Lowest energy at 5 flux quanta per cell in a square lattice with plane group p4

A spinless charge in the infinite plane has H = (−i∇ − A)² + V, with

V = 0.3 C₁ − 0.3 C₂ − 0.1 C₃ − 0.1 C₄
C₁ = cos x + cos y
C₂ = cos x cos y
C₃ = cos 2x + cos 2y
C₄ = cos(2x + y) + cos(x − 2y)

Lengths are in units of a/2π and energies of (2πħ/a)²/2m, for a square of side a. Reciprocal vectors G = (h, j) have integer entries, and |G|² = h² + j². The field B = curl A is uniform, and B times the cell's area is 2π × 5. Bound the bottom E₀ of the spectrum.

Bounds are rounded outwards (lower ones down, upper ones up) unless marked ≈, and the factors exp(−X/2) and √(1 − exp(−X)) below are rounded up. Percentages come from the printed numbers.

The cell's area is 4π², so B ≈ 0.7957747, and without V the Landau levels are (2n + 1)B. Term by term V ≥ −(0.3×2 + 0.3×1 + 0.1×2 + 0.1×2) = −1.3, and subdividing the cell proves V ≥ v = −0.901. Hence E₀ ≥ B + v ≥ −0.106. By the diamagnetic inequality, E₀ is also at least its value with no field, which plane waves put above −0.131. To mix the two, let K = (−i∇ − A)² ≥ B and write H = 0.7K + (0.3K + V). The bracket is at least the bottom of −0.3∇² + V, which plane waves put above −0.381. So E₀ ≥ 0.7B − 0.381 ≥ 0.176, better than either.

Let P project on the lowest Landau level. It turns a wave exp(iG·r) into exp(−X/2) times a unitary, with X = |G|²/2B. These are the waves of V and V²:

wave | G² | sum of coefficients' sizes ≤ | X | exp(−X/2) ≤
C₁ | 1 | 2 | 0.6283 | 0.731
C₂ | 2 | 1 | 1.257 | 0.534
C₃ | 4 | 2 | 2.513 | 0.285
C₄ | 5 | 2 | 3.142 | 0.208
C₅ = cos(2x − y) + cos(x + 2y) | 5 | 2 | 3.142 | 0.208
C₆ = cos 2x cos 2y | 8 | 1 | 5.0265 | 0.082
C₇ = cos 3x + cos 3y | 9 | 2 | 5.65 | 0.060
C₈ = cos(3x + y) + cos(x − 3y) | 10 | 2 | 6.28 | 0.044
C₉ = cos(3x − y) + cos(x + 3y) | 10 | 2 | 6.28 | 0.044
C₁₀ = cos(3x + 2y) + cos(2x − 3y) | 13 | 2 | 8.17 | 0.017
C₁₁ = cos(3x − 2y) + cos(2x + 3y) | 13 | 2 | 8.17 | 0.017
C₁₂ = cos 4x + cos 4y | 16 | 2 | 10.1 | 0.007
C₁₃ = cos(4x + y) + cos(x − 4y) | 17 | 2 | 10.7 | 0.005
C₁₄ = cos(4x + 2y) + cos(2x − 4y) | 20 | 2 | 12.6 | 0.002

So ‖PVP‖ ≤ 0.6×0.731 + 0.3×0.534 + 0.2×0.285 + 0.2×0.208 = 0.6974. Each wave leaks out of the level with amplitude √(1 − exp(−X)), so the squared coupling to higher levels is at most (0.6×0.684 + 0.3×0.846 + 0.2×0.959 + 0.2×0.979)² ≤ 1.107. It's also at most ‖PV²P‖, and
V² = 0.1325 − 0.095 C₁ + 0.18 C₂ + 0.0375 C₃ − 0.075 C₄ − 0.05 C₅ − 0.0175 C₆ − 0.015 C₇ − 0.015 C₈ + 0.025 C₉ + 0.015 C₁₀ + 0.01 C₁₁ + 0.005 C₁₂ + 0.01 C₁₃ + 0.005 C₁₄
makes that at most 0.1325 + 0.19×0.731 + 0.18×0.534 + 0.075×0.285 + 0.15×0.208 + 0.1×0.208 + 0.0175×0.082 + 0.03×0.06 + 0.03×0.044 + 0.05×0.044 + 0.03×0.017 + 0.02×0.017 + 0.01×0.007 + 0.02×0.005 + 0.01×0.002 ≤ 0.449. The two blocks of H are at least B − 0.6974 ≥ 0.0983 and 3B + v ≥ 1.4863. The 2×2 matrix with that diagonal and squared coupling 0.449 gives E₀ ≥ −0.173, which is no improvement. From above, the level's Gaussian state damps each wave by exp(−X). Centred at (1, 1)π, where C₁ ≈ −2.00, C₂ ≈ 1.00, C₃ ≈ 2.00 and C₄ ≈ −2.00, it gives E₀ ≤ 0.383.

The unitaries for (1, 0) and (0, 1) commute up to exp(±2πi × 1/5), so they reduce to 5×5 clock and shift matrices, times phases exp(iθ₁) and exp(iθ₂). Now let P keep N levels. At each θ, Ritz's method gives an upper bound. Any E < (2N + 1)B + v is a lower one if no eigenvalue falls below it on subtracting [PV²P − (PVP)²]/[(2N + 1)B + v − E] (Schur). The best state's energy is stationary in θ, so a grid of half-spacing δ misses it by at most ½Σ|V(G)|(|h| + |j|)²δ² ≈ 2.20δ², an allowance that the lower bounds include.

N | (2N + 1)B + v | E₀ ≥ | E₀ ≤ | width/(B − E₀) | allowance for θ | time
1 | 1.49 | 0.271 | 0.375 | 22% | 0.0027 | 0.2 s
2 | 3.08 | 0.313 | 0.330 | 3.6% | 0.00030 | 1.0 s
4 | 6.26 | 0.31761 | 0.31840 | 0.17% | 3.3×10⁻⁵ | 1.7 s
8 | 12.63 | 0.317791 | 0.317854 | 0.013% | 3.3×10⁻⁵ | 3.9 s
20 | 31.73 | 0.317793 | 0.317827 | 0.0071% | 3.3×10⁻⁵ | 15 s

So 0.317793 ≤ E₀ ≤ 0.317827, and the lattice lowers the energy by between 0.477947 and 0.477982. The lowest level's upper bound alone finds 88% of the proved 0.477947. At other fields:

flux quanta | B | E₀ | B − E₀
0 | 0 | [−0.131, −0.130] | [0.130, 0.131]
3 | 0.4775 | [0.104, 0.106] | [0.371, 0.374]
5 | 0.7957747 | [0.317793, 0.317827] | [0.477947, 0.477982]
10 | 1.5915 | [0.958, 0.960] | [0.631, 0.634]